The vertical singlet–triplet gap of CH₂CHCHCHCHS, by partitioning

C₅H₆S is the planar all-trans zigzag CH₂–CH–CH–CH–CH–S, numbered 1 to 6 in that order. Its chain bonds lie in the yz plane at ±30° to +y, with the even atoms towards +z, and all its angles are 120°. It has C1–C2 = 1.35, C2–C3 = 1.45, C3–C4 = 1.37, C4–C5 = 1.44, C5–S6 = 1.65 and C–H = 1.09 Å. Ĥ is the Coulomb Hamiltonian of 6 π electrons (46 more are frozen) in 6 orbitals: π₁² π₂² π₃² of Hartree–Fock (RHF) in cc-pVDZ, and the 3 virtual π combinations closest to the STO-3G space. Its rounded integrals define a finite-basis problem, not the continuum one. Energies are in mEh, with totals counted from E(RHF) = −590.321 Eh. The Fock levels are π₁ −485 (27% each on C3 and C4), π₂ −412, π₃ −312 (32% on S6), π₄ 100 (28% on C5), π₅ 253 (27% on C1) and π₆ 373 (31% on C3). Percentages are uncertified weights of orbitals on atoms and, below, of vectors in excitations i → a of the RHF determinant (only the largest are listed). The active orbitals are then relaxed to minimize the mean energy of the two states below (CASSCF), and keep their names.

Bound G = E(triplet) − E(singlet) between the lowest states of each spin in these orbitals (labels in Cs), from growing sets of perturbatively selected configurations. Bounds are rounded outwards. Widths are taken from the printed bounds; other table entries, intermediate steps and diagnostics use unrounded values.

As an exception, the bounds on G come from the printed bounds on the two energies. The Ritz bound U is rounded up.

Each set starts from the heaviest configuration in its spin's lowest state, as found by an untimed diagonalization. The kept configurations give a Ritz bound U, with residual r. Replacing Ĥ's block among the others by anything smaller gives a lower bound, as a small Schur complement. Two choices are a flat floor q, and a scaled diagonal U + κ(D − U), with D each configuration's mean energy. The best q and κ are found from that whole block, and proved by Cholesky factorizations. For small r, the scaled bound is usually about U − e₂/κ, where e₂ = Σr²/(D − U) is the second-order correction.

The singlet (175 ¹A′ states) starts from RHF's occupations. Its largest second-order terms are 10.1 (π₃² → π₄²), 7.92 (π₂ π₃ → π₄ π₅) and 6.12 (π₁ π₃ → π₄ π₆). With a residual norm of 212.54 and q = 96, the flat bound is 49.51 − √(46.49² + 212.54²) ≈ −168.1.
kept | ms | U | ‖r‖ | q | flat bound | e₂ | κ | scaled bound | state that limits κ
1 | 18 | 3.1 | 213 | 96 | −168.1 | 63.7 | 0.18 | −152.6 | 29% π₃² → π₄²
4 | 18 | −19.2 | 197 | 147 | −156.9 | 46.8 | 0.29 | −134.3 | 14% π₁ → π₄
10 | 17 | −43.9 | 153 | 151 | −135.3 | 25.9 | 0.32 | −113.3 | 14% π₁ → π₄
21 | 18 | −59.2 | 122 | 166 | −132.3 | 14.7 | 0.43 | −98.6 | 11% π₁ π₂ → π₄²
43 | 21 | −72.4 | 76.5 | 294 | −91.8 | 4.49 | 0.50 | −82.8 | 7.9% π₁ π₃² → π₄² π₅
79 | 21 | −76.7 | 42.6 | 305 | −83.0 | 1.34 | 0.57 | −79.5 | 7.2% π₁ π₃² → π₄² π₅
With 43 kept, the scaled bound is 4.4 under the uncertified −78.357, and the flat one 13. Plain U − e₂ is no bound: with 1 kept it gives −60.6, above that −78.357.

The triplet (189 ³A′ states) starts from π₃ → π₄. Left outside is a state that is 48% π₂ → π₄, too low for a useful κ. With a residual norm of 197.60 and q = 65, the flat bound is 81.84 − √(16.84² + 197.60²) ≈ −116.5.
kept | ms | U | ‖r‖ | q | flat bound | e₂ | κ | scaled bound | state that limits κ
1 | 10 | 98.7 | 198 | 65 | −116.5 | – | – | – | 48% π₂ → π₄
3 | 20 | 75.3 | 191 | 132 | −93.4 | 57.3 | 0.16 | −71.6 | 24% π₁ → π₄
16 | 19 | 42.2 | 151 | 154 | −84.4 | 29.6 | 0.29 | −43.4 | 15% π₁ → π₅
23 | 20 | 29.3 | 118 | 176 | −57.0 | 17.1 | 0.33 | −28.2 | 15% π₁ π₃ → π₄²
46 | 21 | 16.9 | 96.1 | 209 | −35.6 | 9.51 | 0.45 | −7.2 | 11% π₃² → π₄ π₆
85 | 25 | 8.3 | 67.1 | 242 | −23.6 | 3.79 | 0.61 | 1.1 | 12% π₃² → π₄ π₆
With 46 kept, the scaled bound is 11 under the uncertified 3.307, and the flat one 39. Plain U − e₂ is no bound: with 3 kept it gives 18.0, above that 3.307. Ignoring the signs outside the kept 46, as Gershgorin's discs do, would cut κ from 0.45 to −0.48.

Row by row, with the better lower bound, G lies in [−119.6, 251.3], [−52.4, 209.6], [0.5, 155.5], [31.0, 127.9], [65.2, 99.7] and [77.8, 87.8]. The last is [2.11, 2.39] eV, with a width of 12% of the uncertified |G| = 81.66 mEh. In this space the singlet is lower, as row 3 is the first to show.

Varying C3–C4, with new orbitals and about 45% kept:
C3–C4 | singlet | energy | triplet | energy | G
1.20 Å | ¹A′, 87% RHF's occupations | [−41.3, −39.4] | ³A′, 64% π₃ → π₄ | [58.4, 66.3] | [97.8, 107.6]
1.37 Å | ¹A′, 84% RHF's occupations | [−79.5, −76.7] | ³A′, 75% π₃ → π₄ | [1.1, 8.3] | [77.8, 87.8]
1.50 Å | ¹A′, 81% RHF's occupations | [−65.2, −62.3] | ³A′, 78% π₃ → π₄ | [−3.4, 2.8] | [58.9, 68.0]
1.60 Å | ¹A′, 78% RHF's occupations | [−43.2, −39.9] | ³A′, 79% π₃ → π₄ | [5.2, 11.6] | [45.1, 54.8]

So G falls at each step from 1.20 Å to 1.60 Å.